An angle-dependent inverse-square term in two dimensions

(a) In polar coordinates in two dimensions, let K = −∇² + 4r² + V(θ)/r² with V = 2 + (1/20) cos 2θ + 2 cos 4θ (ħ²/2m = 1). Decide whether K is bounded below, and if so enclose its lowest energy E₀.
(b) As in (a), with V = 2 + (1/5) cos 2θ + 2 cos 4θ.
(c) As in (a), with V = 2 + (1/2) cos 2θ + 2 cos 4θ.

Bounds are rounded outwards (lower ones down, upper ones up). Gaps and percentages come from the rounded numbers as printed.

(a) Let Λ be the lowest level of the angular operator H = −d²/dθ² + V. The radial problem has Λ/r², so by Hardy's inequality K is bounded below if Λ > 0, and not if Λ < 0. The ground state of H has no node, so work among states even in θ. With c = cos θ ∈ [−1, 1], V = 16c⁴ − 159c²/10 + 79/20.

For real W(θ), integrating ‖ψ′ + Wψ‖² by parts gives H = A†A + U, with A = d/dθ + W and U = V + W′ − W². As A†A ≥ 0, Λ ≥ inf U, and a number lies under U if the difference can be written with no negative term. With W = (bc³ + ac) sin θ, U = b²c⁸ + (2ab − b²)c⁶ + (a² − 2ab + 4b + 16)c⁴ + (−a² + 2a − 3b − 159/10)c² + 79/20 − a, and inf U is largest near a = 1.87 and b = −3.80. For W = (11c/6 − 15c³/4) sin θ,
  W′ = −15c⁴ + 179c²/12 − 11/6 and W² = −225c⁸/16 + 445c⁶/16 − 154c⁴/9 + 121c²/36
  U = 225c⁸/16 − 445c⁶/16 + 163c⁴/9 − 391c²/90 + 127/60
  U − 87/50 = (c² − 4/5)²[(225/16)(c² − 17/90)² + 61/704] + (1/44)(c² − 1/15)² ≥ 0
so Λ ≥ 87/50 = 1.74.

Take ψ = 1 + c² − c⁴, so that ψ′ = (4c³ − 2c) sin θ. Averaging over the normalized measure, ⟨cⁿ⁺²⟩/⟨cⁿ⟩ = (n + 1)/(n + 2) and odd moments vanish, so ⟨c²⟩ = 1/2, ⟨c⁴⟩ = 3/8, ⟨c⁶⟩ = 5/16, ⟨c⁸⟩ = 35/128, ⟨c¹⁰⟩ = 63/256 and ⟨c¹²⟩ = 231/1024. Then
  norm = ⟨c⁸ − 2c⁶ − c⁴ + 2c² + 1⟩ = 35/128 − 5/8 − 3/8 + 1 + 1 = 163/128
  kinetic = ⟨−16c⁸ + 32c⁶ − 20c⁴ + 4c²⟩ = −35/8 + 10 − 15/2 + 2 = 1/8
  potential = ⟨16c¹² − 479c¹⁰/10 + 79c⁸/4 + 40c⁶ − 79c⁴/4 − 8c² + 79/20⟩ = 231/64 − 30177/2560 + 2765/512 + 25/2 − 237/32 − 4 + 79/20 = 145/64
and Λ ≤ (1/8 + 145/64)/(163/128) = 306/163 < 1.8774.

So K is bounded below. Its Friedrichs extension has E₀ = 4(1 + √Λ), which increases with Λ: E₀ ≥ 4(1 + √(87/50)) = 4 + 2√174/5 > 9.2763 and E₀ ≤ 4(1 + √(306/163)) = 4 + 12√5542/163 < 9.4806.

So 9.2763 ≤ E₀ ≤ 9.4806, a gap of 2.2% of E₀ itself. Numerically (uncertified) E₀ ≈ 9.47814. On the same scale the lower bound misses it by 2.1%, and the upper by 0.026%.

(b) With c = cos θ ∈ [−1, 1], V = 16c⁴ − 78c²/5 + 19/5.

With W = (bc³ + ac) sin θ, U = b²c⁸ + (2ab − b²)c⁶ + (a² − 2ab + 4b + 16)c⁴ + (−a² + 2a − 3b − 78/5)c² + 19/5 − a, and inf U is largest near a = 1.77 and b = −3.79. For W = (29c/16 − 31c³/8) sin θ,
  W′ = −31c⁴/2 + 61c²/4 − 29/16 and W² = −961c⁸/64 + 465c⁶/16 − 4437c⁴/256 + 841c²/256
  U = 961c⁸/64 − 465c⁶/16 + 4565c⁴/256 − 4653c²/1280 + 159/80
  U − 7/4 = (961/64)(c⁴ − 30c²/31 + 1/8)² + (1/64)(c² − 3/40)² + 143/51200 ≥ 0
so Λ ≥ 7/4 = 1.75.

Take ψ = 1 + 7c²/8 − c⁴, so that ψ′ = (4c³ − 7c/4) sin θ. Averaging over the normalized measure, ⟨cⁿ⁺²⟩/⟨cⁿ⟩ = (n + 1)/(n + 2) and odd moments vanish, so ⟨c²⟩ = 1/2, ⟨c⁴⟩ = 3/8, ⟨c⁶⟩ = 5/16, ⟨c⁸⟩ = 35/128, ⟨c¹⁰⟩ = 63/256 and ⟨c¹²⟩ = 231/1024. Then
  norm = ⟨c⁸ − 7c⁶/4 − 79c⁴/64 + 7c²/4 + 1⟩ = 35/128 − 35/64 − 237/512 + 7/8 + 1 = 583/512
  kinetic = ⟨−16c⁸ + 30c⁶ − 273c⁴/16 + 49c²/16⟩ = −35/8 + 75/8 − 819/128 + 49/32 = 17/128
  potential = ⟨16c¹² − 218c¹⁰/5 + 227c⁸/20 + 6497c⁶/160 − 5117c⁴/320 − 179c²/20 + 19/5⟩ = 231/64 − 6867/640 + 1589/512 + 6497/512 − 15351/2560 − 179/40 + 19/5 = 5123/2560
and Λ ≤ (17/128 + 5123/2560)/(583/512) = 5463/2915 < 1.875.

So K is bounded below. Its Friedrichs extension has E₀ = 4(1 + √Λ), which increases with Λ: E₀ ≥ 4(1 + √(7/4)) = 4 + 2√7 > 9.291 and E₀ ≤ 4(1 + √(5463/2915)) < 9.476.

So 9.291 ≤ E₀ ≤ 9.476, a gap of 2.0% of E₀ itself. Numerically (uncertified) E₀ ≈ 9.4734. On the same scale the lower bound misses it by 1.9%, and the upper by 0.027%.

(c) With c = cos θ ∈ [−1, 1], V = 16c⁴ − 15c² + 7/2.

With W = (bc³ + ac) sin θ, U = b²c⁸ + (2ab − b²)c⁶ + (a² − 2ab + 4b + 16)c⁴ + (−a² + 2a − 3b − 15)c² + 7/2 − a, and inf U is largest near a = 1.57 and b = −3.78. For W = (5c/3 − 4c³) sin θ,
  W′ = −16c⁴ + 46c²/3 − 5/3 and W² = −16c⁸ + 88c⁶/3 − 145c⁴/9 + 25c²/9
  U = 16c⁸ − 88c⁶/3 + 145c⁴/9 − 22c²/9 + 11/6
  U − 43/25 = 16(c⁴ − 11c²/12 + 1/12)² + 1/450 ≥ 0
so Λ ≥ 43/25 = 1.72.

Take ψ = 1 + 3c²/4 − c⁴, so that ψ′ = (4c³ − 3c/2) sin θ. Averaging over the normalized measure, ⟨cⁿ⁺²⟩/⟨cⁿ⟩ = (n + 1)/(n + 2) and odd moments vanish, so ⟨c²⟩ = 1/2, ⟨c⁴⟩ = 3/8, ⟨c⁶⟩ = 5/16, ⟨c⁸⟩ = 35/128, ⟨c¹⁰⟩ = 63/256 and ⟨c¹²⟩ = 231/1024. Then
  norm = ⟨c⁸ − 3c⁶/2 − 23c⁴/16 + 3c²/2 + 1⟩ = 35/128 − 15/32 − 69/128 + 3/4 + 1 = 65/64
  kinetic = ⟨−16c⁸ + 28c⁶ − 57c⁴/4 + 9c²/4⟩ = −35/8 + 35/4 − 171/32 + 9/8 = 5/32
  potential = ⟨16c¹² − 39c¹⁰ + 3c⁸ + 645c⁶/16 − 369c⁴/32 − 39c²/4 + 7/2⟩ = 231/64 − 2457/256 + 105/128 + 3225/256 − 1107/256 − 39/8 + 7/2 = 443/256
and Λ ≤ (5/32 + 443/256)/(65/64) = 483/260 < 1.858.

So K is bounded below. Its Friedrichs extension has E₀ = 4(1 + √Λ), which increases with Λ: E₀ ≥ 4(1 + √(43/25)) = 4 + 4√43/5 > 9.245 and E₀ ≤ 4(1 + √(483/260)) = 4 + 2√31395/65 < 9.452.

So 9.245 ≤ E₀ ≤ 9.452, a gap of 2.2% of E₀ itself. Numerically (uncertified) E₀ ≈ 9.4471. On the same scale the lower bound misses it by 2.1%, and the upper by 0.052%.